Cutting planes from counting electrons and coupling spins: some out-of-plane π and unpaired electrons of CrH(CO)₂⁻ with its Cr–H bond stretched to 2.80 Å

CrH(CO)₂⁻, trigonal planar at the metal, with its Cr–H bond stretched from 1.65 to 2.80 Å. It lies in the yz plane. Bond lengths in Å: C3–O4, C5–O6 1.15. We keep 8 electrons in 8 localized ROHF/def2-SVP orbitals of the quintet, and freeze the other 46. Filled in the mean field: 1 = πx(C3–O4), 2 = πx(C5–O6). Half filled: 3 = dxy(Cr), 4 = dxz(Cr), 5 = dyz(Cr), 6 = d(Cr). Empty: 7 = πx*(C3–O4), 8 = πx*(C5–O6).

H = Σ h_pq E_pq + ½ Σ (pq|rs)(E_pq E_rs − δ_qr E_ps), where E_pq = a_p†a_q + b_p†b_q, and a and b annihilate up and down electrons. Our bounds are for this finite model, defined by these rounded integrals, with h_pq = h_qp, (pq|rs) = (qp|rs) = (rs|pq) and all others zero. Repulsion integrals under 6 were replaced by their mean field. All energies are in millihartree.
h11 = −2078, h22 = −2078, h33 = −3012, h44 = −3034, h55 = −2908, h66 = −2991, h77 = −1798, h88 = −1798, h13 = −38, h14 = 22, h17 = −51, h23 = 38, h24 = 22, h28 = −51, h37 = 162, h38 = −162, h47 = −89, h48 = −89
(11|11) = 627, (11|22) = 111, (11|33) = 198, (11|44) = 193, (11|55) = 197, (11|66) = 190, (11|77) = 517, (11|88) = 126, (22|22) = 627, (22|33) = 198, (22|44) = 193, (22|55) = 197, (22|66) = 190, (22|77) = 126, (22|88) = 517, (33|33) = 714, (33|44) = 678, (33|55) = 644, (33|66) = 679, (33|77) = 268, (33|88) = 268, (44|44) = 753, (44|55) = 658, (44|66) = 705, (44|77) = 261, (44|88) = 261, (55|55) = 677, (55|66) = 639, (55|77) = 263, (55|88) = 263, (66|66) = 730, (66|77) = 257, (66|88) = 257, (77|77) = 561, (77|88) = 149, (88|88) = 561
(17|17) = 137, (28|28) = 137, (34|34) = 28, (35|35) = 26, (36|36) = 23, (37|37) = 20, (38|38) = 20, (45|45) = 26, (46|46) = 19, (47|47) = 8, (48|48) = 8, (56|56) = 28
(11|13) = −26, (11|14) = 16, (11|17) = −105, (11|28) = 10, (11|34) = −8, (11|37) = 43, (11|38) = 11, (11|47) = −26, (22|17) = 10, (22|23) = 26, (22|24) = 16, (22|28) = −105, (22|34) = 8, (22|37) = −11, (22|38) = −43, (22|48) = −26, (33|13) = 17, (33|14) = −9, (33|17) = 35, (33|23) = −17, (33|24) = −9, (33|28) = 35, (33|37) = −77, (33|38) = 77, (33|47) = 43, (33|48) = 43, (33|78) = −8, (44|13) = 16, (44|14) = −10, (44|17) = 34, (44|23) = −16, (44|24) = −10, (44|28) = 34, (44|37) = −72, (44|38) = 72, (44|47) = 51, (44|48) = 51, (44|78) = −6, (55|13) = 15, (55|14) = −9, (55|17) = 34, (55|23) = −15, (55|24) = −9, (55|28) = 34, (55|37) = −66, (55|38) = 66, (55|47) = 42, (55|48) = 42, (55|78) = −6, (66|13) = 16, (66|14) = −10, (66|17) = 34, (66|23) = −16, (66|24) = −10, (66|28) = 34, (66|37) = −73, (66|38) = 73, (66|47) = 47, (66|48) = 47, (66|78) = −7, (77|17) = 22, (77|28) = 14, (77|34) = −11, (77|37) = 38, (77|38) = 19, (77|47) = −23, (77|48) = 9, (77|56) = 7, (88|17) = 14, (88|28) = 22, (88|34) = 11, (88|37) = −19, (88|38) = −38, (88|47) = 9, (88|48) = −23, (88|56) = −7
(13|17) = 21, (14|17) = −13, (23|28) = −21, (24|28) = −13, (34|56) = −13, (36|45) = 9, (37|38) = −10, (37|47) = −11, (37|48) = −6, (38|47) = 6, (38|48) = 11

How far can a lower bound on the energy E of the lowest quintet be raised by linear inequalities that can be derived by hand, with no new matrix conditions? The variational 2-RDM (two-electron reduced density matrix) lower bound, or bootstrap, is a semidefinite program. Its unknowns are the one- and two-body moments (expectation values), and it minimizes ⟨H⟩ under conditions that the true state meets. The moments that it finds, the minimizer, need not be those of any state. They can be taken real, and averaged over spin rotations and the changes of orbitals' signs that leave H unchanged. For an open shell, averaging over rotations makes the program smaller but the bound weaker. We start with the sum rules ⟨N⟩ = 8, ⟨E_pq N⟩ = 8⟨E_pq⟩ and ⟨S²⟩ = 6, and with ⟨O†O⟩ ≥ 0 for every O that removes two electrons (the P condition), adds two (Q) or moves one (G). At each step we try several further conditions, and keep the cheapest that gains at least nine tenths as much as the best.

For orbital 1, say, α1 = a1†a1, β1 = b1†b1, α1′ = 1 − α1, n1 = E11, m1 = 2 − n1, q1 = n1 − 1, S1 is its spin, and s1 and d1 project on single and double occupation. A configuration lists the number of electrons in each orbital. The upper bound comes from a trial state, here the lowest quintet eigenvector, at −11633.089. Its main configurations, with their weights rounded down, are 22111100 95.8%, 02111120 1.7%, 20111102 1.7%, 12111110 0.15%, 21111101 0.15%, 02211110 0.07%. Numbers are computed in floating point unless they are called proved. Proved bounds are rounded outwards. Unproved energies and gains can be off by 1 in their last digit, as we round them so that they add up. Working uses the printed numbers, an expectation value given without working uses the unrounded moments, and a 0 may be a small number rounded.

Step 1. P, Q and G give −11638.222, which leaves a gap of 5.133. We show a few of the moments, rounded, in units of 10⁻⁴. We mostly pick ones that differ a lot from the trial state's, or that a test below depends on.
moment | meaning | trial state | minimizer
d8 | πx*(C5–O6) doubly occupied | 182 | 210
S3·S7 | spin correlation of dxy(Cr) and πx*(C3–O4) | 1 | −157
S3·S8 | spin correlation of dxy(Cr) and πx*(C5–O6) | 1 | −157
S4·S7 | spin correlation of dxz(Cr) and πx*(C3–O4) | 2 | −160
S4·S8 | spin correlation of dxz(Cr) and πx*(C5–O6) | 2 | −160
E73 | an electron from dxy(Cr) to πx*(C3–O4) | 110 | 224
E73E84 | electrons from dxy(Cr) to πx*(C3–O4) and from dxz(Cr) to πx*(C5–O6) | 109 | 1459
Against the trial state, the minimizer changes the terms of H that move no electrons by +12.71. Among the others, it saves most on moving two electrons from dxy(Cr) and dxz(Cr) to πx*(C3–O4) and πx*(C5–O6) (−3.24), then an electron from dxy(Cr) to πx*(C3–O4) (−3.02), then an electron from dxy(Cr) to πx*(C5–O6) (−3.02).

To find the numbered tests, we scan thousands of simple inequalities at the minimizer, and pick a few that it breaks, favouring short ones with a large estimated gain.

(1) X = α3 + α7 + α8 − β7 − β8 takes integer values, so X(X − 1) ≥ 0.
⟨½X(X − 1)⟩ = ⟨β7 + β8 + α3α7 − α3β7 + α3α8 − α3β8 − α7β7 + α7α8 − β7α8 − α7β8 + β7β8 − α8β8⟩ = 240 + 240 + 45 − 150 + 45 − 150 − 210 + 95 − 92 − 92 + 95 − 210 = −144, which is impossible. The trial state gives 29.5. Mixing in 144/173.5 ≈ 83% of the trial state would repair it, so alone it can close at most that much of the gap.

(2) The spin of dxz(Cr) can couple to πx*(C5–O6) only while that holds one electron, and S4·S8 is −¾ in a singlet and ¼ in a triplet. So S4·S8 ≥ −¾ s8.
⟨¾ s8 + S4·S8⟩ = ¾(61) + (−160) ≈ −114, which is impossible. The trial state gives 23. So alone it can close at most 114/137 ≈ 83% of the gap.

(3) The spin of πx*(C5–O6) can't pair fully with dxy(Cr) and dxz(Cr) at once. They have spin j ≤ 1, and its product with a spin ½ is at least −(j + 1)/2. So S8·(S3 + S4) ≥ −s8.
⟨s8 + S3·S8 + S4·S8⟩ = 61 + (−157) + (−160) = −256, which is impossible. The trial state gives 31.

A condition's cost is its number of Lagrange multipliers: one for an equation or inequality, and r(r + 1)/2 for each spin block with r rows, which makes 6304 for P, Q and G. Its gain is the rise in the bound when we add it and solve again.
condition | cost | gain
(1) alone | 1 | 0.269
(2) alone | 1 | 0.146
(3) alone | 1 | 0.418
(1), (2) and (3) | 3 | 0.493
(2) for every choice of orbitals | 56 | 0.602
(1) for every choice of orbitals | 168 | 0.618
(3) for every choice of orbitals | 168 | 0.766
We keep (3) for every choice of orbitals, and the gap falls to 4.367.

Step 2.
moment | meaning | trial state | minimizer
s3 | dxy(Cr) singly occupied | 9982 | 9852
q3n7 | excess electrons in dxy(Cr) times electrons in πx*(C3–O4) | 6 | −167
q6n7 | excess electrons in d(Cr) times electrons in πx*(C3–O4) | 0 | 117
S5·S7 | spin correlation of dyz(Cr) and πx*(C3–O4) | 3 | 85
E73E84 | electrons from dxy(Cr) to πx*(C3–O4) and from dxz(Cr) to πx*(C5–O6) | 109 | 1154

(4) X = β3 + α5 + β5 + β7 − β1′ − 1 takes integer values, so X(X − 1) ≥ 0.
⟨½X(X − 1)⟩ = ⟨1 + 2 β1′ − β3 − α5 − β5 − β7 − β1′β3 − β1′α5 − β1′β5 − β1′β7 + β3α5 + β3β5 + β3β7 + α5β5 + α5β7 + β5β7⟩ = 10000 + 2(227) − 5001 − 4996 − 4996 − 240 − 86 − 128 − 120 − 222 + 1663 + 3323 + 65 + 1 + 102 + 158 = −23, which is impossible. The trial state gives 1.2.

(5) An orbital that is empty or doubly occupied acts as a spin ½ (Anderson's pseudospin), which adding a pair flips. W = ¼[(n6 − 1)(n7 − 1) + (E67² + E76²)] is a product of the pseudospins of d(Cr) and πx*(C3–O4). It is ¼ or −¾ if neither is singly occupied, and otherwise 0. So W ≤ ¼(1 − s6).
⟨¼(1 − s6) − W⟩ = ⟨¼ + ¼ q6 − ¼ s6 − ¼ q6n7 − ½ E76²⟩ = 2500 + ¼(−22) − ¼(9968) − ¼(117) − ½(9) ≈ −31, which is impossible. The trial state gives 0.

(6) The spin of dyz(Cr) can couple to dxy(Cr) only while that holds one electron. So S3·S5 ≤ ¼ s3.
⟨¼ s3 − S3·S5⟩ = ¼(9852) − 2490 = −27, which is impossible. The trial state gives 0.

condition | cost | gain
(4) alone | 1 | 0.052
(5) alone | 1 | 0.048
(6) alone | 1 | 0.082
(5) for every choice of orbitals | 56 | 0.132
(6) for every choice of orbitals | 56 | 0.461
(2) for every choice of orbitals | 56 | 0.000
(1) for every choice of orbitals | 168 | 0.023
The last addition has cut the gain of (2) for every choice of orbitals from 0.602 to 0.000. We keep (6) for every choice of orbitals, and the gap falls to 3.906.

Step 3.
moment | meaning | trial state | minimizer
n7n8 | electrons in πx*(C3–O4) times electrons in πx*(C5–O6) | 16 | 223
q6n8 | excess electrons in d(Cr) times electrons in πx*(C5–O6) | 0 | 61
S5·S7 | spin correlation of dyz(Cr) and πx*(C3–O4) | 3 | 12
S6·S7 | spin correlation of d(Cr) and πx*(C3–O4) | 3 | 12
E73E84 | electrons from dxy(Cr) to πx*(C3–O4) and from dxz(Cr) to πx*(C5–O6) | 109 | 1074

(7) W = ¼[(n6 − 1)(n8 − 1) + (E68² + E86²)] is a product of the pseudospins of d(Cr) and πx*(C5–O6). It is ¼ or −¾ if neither is singly occupied, and otherwise 0. So W ≤ ¼(1 − s6).
⟨¼(1 − s6) − W⟩ = ⟨¼ + ¼ q6 − ¼ s6 − ¼ q6n8 − ½ E86²⟩ = 2500 + ¼(−9) − ¼(9987) − ¼(61) − ½(6) = −17.25, which is impossible. The trial state gives 0.

(8) Let T = S5 + S6, the spin of dyz(Cr) and d(Cr), and R = S − T. They must couple to spin 2, so T·S = ½(S² + T² − R²) is 0 if T² = 0, and otherwise has these ranges: T² = ¾, −1 to 3/2; T² = 2, −2 to 3. So 3 + 6 T² − 5 T·S ≥ 0.
⟨T²⟩ = ⟨¾ s5 + ¾ s6 + 2 S5·S6⟩ = ¾(9990) + ¾(9987) + 2(2495) ≈ 19973
⟨T·R⟩ = ⟨S1·S5 + S2·S5 + S3·S5 + S4·S5 + S5·S7 + S5·S8 + S1·S6 + S2·S6 + S3·S6 + S4·S6 + S6·S7 + S6·S8⟩ = 6 + 6 + 2490 + 2495 + 12 + 12 + 6 + 6 + 2490 + 2494 + 12 + 12 = 10041
With T·S = T² + T·R, ⟨3 + 6 T² − 5 T·S⟩ = ⟨3 + T² − 5 T·R⟩ = 30000 + 19973 − 5(10041) = −232, which is impossible. The trial state gives 0.

(9) While dyz(Cr) holds one electron, the other orbitals have spin 3/2 or 5/2, to make 2 in all. Then S5·S = ½(S² + S5² − (S − S5)²) is 3/2 or −1. So S5·S ≤ (3/2) s5.
⟨S5·S⟩ = ⟨¾ s5 + S1·S5 + S2·S5 + S3·S5 + S4·S5 + S5·S6 + S5·S7 + S5·S8⟩ = ¾(9990) + 6 + 6 + 2490 + 2495 + 2495 + 12 + 12 = 15008.5
⟨(3/2) s5 − S5·S⟩ = (3/2)(9990) − 15008.5 = −23.5, which is impossible. The trial state gives 0.

A triangle inequality says that the probabilities of an occupation pattern on three spin orbitals and of its opposite have a nonnegative sum.
condition | cost | gain
(7) alone | 1 | 0.022
(8) alone | 1 | 0.153
(9) alone | 1 | 0.063
(4) alone | 1 | 0.001
(9) for every choice of orbitals | 8 | 0.098
(8) for every choice of orbitals | 28 | 0.193
(7) for every choice of orbitals | 56 | 0.052
(5) for every choice of orbitals | 56 | 0.052
all triangle inequalities | 1120 | 0.093
We keep (8) for every choice of orbitals, and the gap falls to 3.713.

Step 4.
moment | meaning | trial state | minimizer
m1n8 | holes in πx(C3–O4) times electrons in πx*(C5–O6) | 15 | 185
n7n8 | electrons in πx*(C3–O4) times electrons in πx*(C5–O6) | 16 | 211
q3n7 | excess electrons in dxy(Cr) times electrons in πx*(C3–O4) | 6 | −79
q6n7 | excess electrons in d(Cr) times electrons in πx*(C3–O4) | 0 | 58
E73E84 | electrons from dxy(Cr) to πx*(C3–O4) and from dxz(Cr) to πx*(C5–O6) | 109 | 1052
Against the trial state, the minimizer changes the terms of H that move no electrons by +7.49. Among the others, it saves most on moving two electrons from dxy(Cr) and dxz(Cr) to πx*(C3–O4) and πx*(C5–O6) (−2.26), then a pair from πx(C3–O4) to πx*(C3–O4) (−1.94), then a pair from πx(C5–O6) to πx*(C5–O6) (−1.94).

(10) X = α3 + β3 + α7 − α6 − β6 takes integer values, so X(X − 1) ≥ 0.
⟨½X(X − 1)⟩ = ⟨α6 + β6 + α3β3 − α3α6 − β3α6 − α3β6 − β3β6 + α3α7 + β3α7 + α6β6 − α6α7 − β6α7⟩ = 4997 + 4997 + 16 − 3327 − 1667 − 1667 − 3327 + 95 + 97 + 2 − 130 − 130 = −44, which is impossible. The trial state gives 5.2.

(11) W = ¼[(n6 − 1)(n7 − 1) − (E67² + E76²)] is a product of the pseudospins of d(Cr) and πx*(C3–O4). It is ¼ or −¾ if neither is singly occupied, and otherwise 0. So W ≤ ¼(1 − s6).
⟨¼(1 − s6) − W⟩ = ⟨¼ + ¼ q6 − ¼ s6 − ¼ q6n7 + ½ E76²⟩ = 2500 + ¼(−7) − ¼(9989) − ¼(58) + ½(5) = −11, which is impossible. The trial state gives 0.

condition | cost | gain
(10) alone | 1 | 0.027
(11) alone | 1 | 0.013
(9) for every choice of orbitals | 8 | 0.015
(11) for every choice of orbitals | 56 | 0.047
(10) for every choice of orbitals | 336 | 0.064
all triangle inequalities | 1120 | 0.078
We keep all triangle inequalities, and the gap falls to 3.635.

One more scan finds no promising inequality that differs much from the earlier tests, so we stop.

Erdahl's T1 condition is ⟨O†O + OO†⟩ ≥ 0 for any sum O of products of three annihilators. The three-body terms cancel. T2 is like T1, but for products of a creator followed by two annihilators. T2′ extends T2 by letting each of its two squares add its own single annihilators, on any of the same orbitals, to O.
These four additions cost 1372, and close 29% of the gap. Leaving out each addition in turn would lose 0.000, 0.114, 0.178 and 0.078. So (3) for every choice of orbitals could now be dropped. For comparison, P, Q and G would leave 1.423 with all of T1 at a cost of 15792, or 0.136 with all of T2′ at a cost of 164856. On top of all of T2′, our inequalities would add next to nothing.

For the member of the multiplet with Sz = S, which S₊ annihilates, instead of the average over rotations, P, Q and G alone would cost 18200 and leave an energy gap of 0.183.

For the conditions that we kept, the Lagrange multipliers write H as a constant plus terms with nonnegative expectation values (a sum-of-squares certificate, too long to print). Rounding them and the trial state, checking in exact arithmetic and rounding the result outwards proves −11636.725 ≤ E ≤ −11633.089.
Evaluating the certificate in the trial state shows where the remaining gap is, rounded so as to add up: 0.510 in P, 0.094 in Q, 2.971 in G, 0.054 in (6) for every choice of orbitals, 0.001 in (8) for every choice of orbitals and 0.005 in all triangle inequalities. The other condition has under 0.001.